Handy–Bessis bounds for the potential x³ + 0.5x² − 0.25x on x > 0

A particle is held in x > 0 by a hard wall, where ψ = 0. It has H = p² + V, with V = x³ + 0.5x² − 0.25x and ħ = 2m = 1. Bound the lowest level, E₀.

Bounds, including derived ones, are rounded outwards (lower ones down, upper ones up). Unless stated otherwise, widths come from the printed numbers.

The lowest state has no node, so μₜ = ∫xᵗψ dx are the moments of a positive measure. For a test function h, (H − E)h = R with
  R = −h″ + (x³ + 0.5x² − 0.25x − E)h.
At E = E₀, ∫Rψ dx = −σh(0), where σ = |ψ′| at x = 0. Taking h = xᵗ gives
  μₜ₊₃ + 0.5μₜ₊₂ − 0.25μₜ₊₁ − Eμₜ − t(t − 1)μₜ₋₂ + σδₜ₀ = 0
With μ₀ = 1, in terms of E, μ₁, μ₂ and μ₃,
  σ = E + 0.25μ₁ − 0.5μ₂ − μ₃
  μ₄ = Eμ₁ + 0.25μ₂ − 0.5μ₃
  μ₅ = 2 − 0.5Eμ₁ − 0.125μ₂ + Eμ₂ + 0.5μ₃
  μ₆ = −1 + 6μ₁ + 0.5Eμ₁ + 0.125μ₂ − 0.5Eμ₂ − 0.375μ₃ + Eμ₃

Their Hankel matrix must be positive, also when weighted by x. For instance,
  μ₂μ₄ − μ₃² = Eμ₁μ₂ + 0.25μ₂² − 0.5μ₂μ₃ − μ₃² ≥ 0
  μ₃μ₅ − μ₄² = (32μ₃ − 16E²μ₁² − 8Eμ₁μ₂ + 8Eμ₁μ₃ − μ₂² + 2μ₂μ₃ + 16Eμ₂μ₃ + 4μ₃²)/16 ≥ 0
Where that fails, some h has R > 0 and is not negative at a wall, which the integral above forbids at E₀. At E = 2.5,
  h = x³ − 5x² + 6.5x + 0.1
  h″ = 6x − 10
  R = x⁶ − 4.5x⁵ + 3.75x⁴ + 2.1x³ + 10.925x² − 22.275x + 9.75
R is positive for x > 0, with minimum 0.32 at x ≈ 0.812. As h > 0 too, the local energy E + R/h exceeds E, and E₀ > 2.5 (Barta).
At E = 4.1,
  h = x⁵ − 6.3x⁴ + 12x³ − 2.9x² − 7.94x + 0.01
  h″ = 20x³ − 75.6x² + 72x − 5.8
  R = x⁸ − 5.8x⁷ + 8.6x⁶ + 0.575x⁵ + 13.44x⁴ − 72.435x³ + 89.48x² − 39.4485x + 5.759
R is positive for x > 0, with minimum 0.017 at x ≈ 0.369. Here h(0) = 0.01, and h changes sign at x ≈ 0.00126 and 2.10. Kept only where h < 0, so that hR < 0, the test function is a trial state of energy below E, so E₀ < 4.1.
The table has the best bounds found as more moments are used, each with an exactly checked h. Diagonalization guides the search for E. The interval's width is relative to the first excitation energy, E₁ − E₀ ≈ 6.50.

moments up to | matrix size | E₀ | width | seconds
x⁴ | 3 | ≥ −0.1 | — | 0.03
x⁶ | 4 | ≥ 2.8 | — | 0.03
x⁸ | 5 | [2.9, 4.02] | 0.17 | 0.03
x¹⁰ | 6 | [3.67, 4.00] | 0.051 | 0.04
x¹² | 7 | [3.700, 3.761] | 0.0094 | 0.04
x¹⁴ | 8 | [3.7336, 3.744] | 0.0016 | 0.06
x¹⁶ | 9 | [3.7377, 3.7391] | 2.2×10⁻⁴ | 0.09
x²⁰ | 11 | [3.738248, 3.738302] | 8.3×10⁻⁶ | 0.1
x²⁴ | 13 | [3.73825545, 3.7382569] | 2.2×10⁻⁷ | 0.2

With moments up to x¹⁰: leaving out the matrix weighted by x changes the unrounded width by less than 3%. Any positive factor may multiply both the measure and the test function, which changes the recursion. With moments up to x¹⁰, and factors scaled to the diagonalized state's size:

factor | E₀ | width
exp(−0.7x) | [3.65, 3.85] | 0.031
exp(−2x) | [3.67, 3.82] | 0.023
exp(−4x) | [3.56, 3.774] | 0.033
exp(−0.3x²) | [3.714, 3.759] | 0.0069
exp(−0.8x²) | [3.73779, 3.7411] | 5.1×10⁻⁴
exp(−2x²) | [−402.6, 4.16] | 63

With the factor exp(−0.8x²),
  R = −h″ + 3.2xh′ + (x³ − 2.06x² − 0.25x + 1.6 − E)h
  μₜ₊₃ − 2.06μₜ₊₂ − 0.25μₜ₊₁ + [1.6(2t + 1) − E]μₜ − t(t − 1)μₜ₋₂ + σδₜ₀ = 0
At E = 3.69,
  h = x⁵ − 10x⁴ + 24x³ − 5x² + 83x + 0.1
  h′ = 5x⁴ − 40x³ + 72x² − 10x + 83
  h″ = 20x³ − 120x² + 144x − 10
  R = x⁸ − 12.06x⁷ + 44.35x⁶ − 38.03x⁵ − 19.8x⁴ − 9.39x³ + 77.494x² − 51.895x + 9.791
R is positive for x > 0, with minimum 0.071 at x ≈ 0.428. Also h > 0, so E₀ > 3.69.
At E = 3.744,
  h = x⁵ + x⁴ − 7.74x³ − 0.2x² − 45.3x + 0.001
  h′ = 5x⁴ + 4x³ − 23.22x² − 0.4x − 45.3
  h″ = 20x³ + 12x² − 46.44x − 0.4
  R = x⁸ − 1.06x⁷ − 10.05x⁶ + 29.3504x⁵ − 32.297x⁴ + 15.65956x³ − 1.52826x² − 1.39705x + 0.397856
R is positive for x > 0, with minimum 0.0066 at x ≈ 0.623. Here h(0) = 0.001, and h changes sign at x ≈ 2.21×10⁻⁵ and 3.08, so E₀ < 3.744.

moments up to | E₀ with this factor | width | seconds
x⁴ | ≥ 1.5 | — | 0.2
x⁶ | [3.53, 4.18] | 0.10 | 0.03
x⁸ | [3.700, 3.7423] | 0.0065 | 0.05
x¹⁰ | [3.73779, 3.7411] | 5.1×10⁻⁴ | 0.06
x¹² | [3.73802, 3.738301] | 4.3×10⁻⁵ | 0.07
x¹⁴ | [3.738243, 3.738263] | 3.1×10⁻⁶ | 0.09
x¹⁶ | [3.73825580, 3.7382567] | 1.4×10⁻⁷ | 0.1

Let E* be the lowest level for V = x³ + 0.25x² − 0.25x. With test functions exp(−0.8x²) h,
  R = −h″ + 3.2xh′ + (x³ − 2.31x² − 0.25x + 1.6 − E)h
  μₜ₊₃ − 2.31μₜ₊₂ − 0.25μₜ₊₁ + [1.6(2t + 1) − E]μₜ − t(t − 1)μₜ₋₂ + σδₜ₀ = 0
  σ = −1.6 + E + 0.25μ₁ + 2.31μ₂ − μ₃
  μ₄ = −4.8μ₁ + Eμ₁ + 0.25μ₂ + 2.31μ₃
  μ₅ = (20000 − 110880μ₁ + 23100Eμ₁ − 74225μ₂ + 10000Eμ₂ + 55861μ₃)/10000
At E = 3.2,
  h = x³ − 0.3x² + 6x + 0.04
  h′ = 3x² − 0.6x + 6
  h″ = 6x − 0.6
  R = x⁶ − 2.61x⁵ + 6.443x⁴ − 5.745x³ − 3.0324x² + 3.59x + 0.536
R is positive for x > 0, with minimum 0.15 at x ≈ 1.06. Also h > 0, so E* > 3.2.
At E = 3.484,
  h = x⁵ − 7.3x³ − 0.4x² − 37x + 0.006
  h′ = 5x⁴ − 21.9x² − 0.8x − 37
  h″ = 20x³ − 43.8x − 0.8
  R = x⁸ − 2.31x⁷ − 7.55x⁶ + 30.579x⁵ − 34.251x⁴ + 9.2492x³ + 7.42974x² − 4.8935x + 0.788696
R is positive for x > 0, with minimum 0.013 at x ≈ 0.374. Here h(0) = 0.006, and h changes sign at x ≈ 1.62×10⁻⁴ and 3.29, so E* < 3.484.
Moments up to x¹⁶ put E* in [3.47937119, 3.4793723], and E* − E₀ in [−0.25888551, −0.25888350].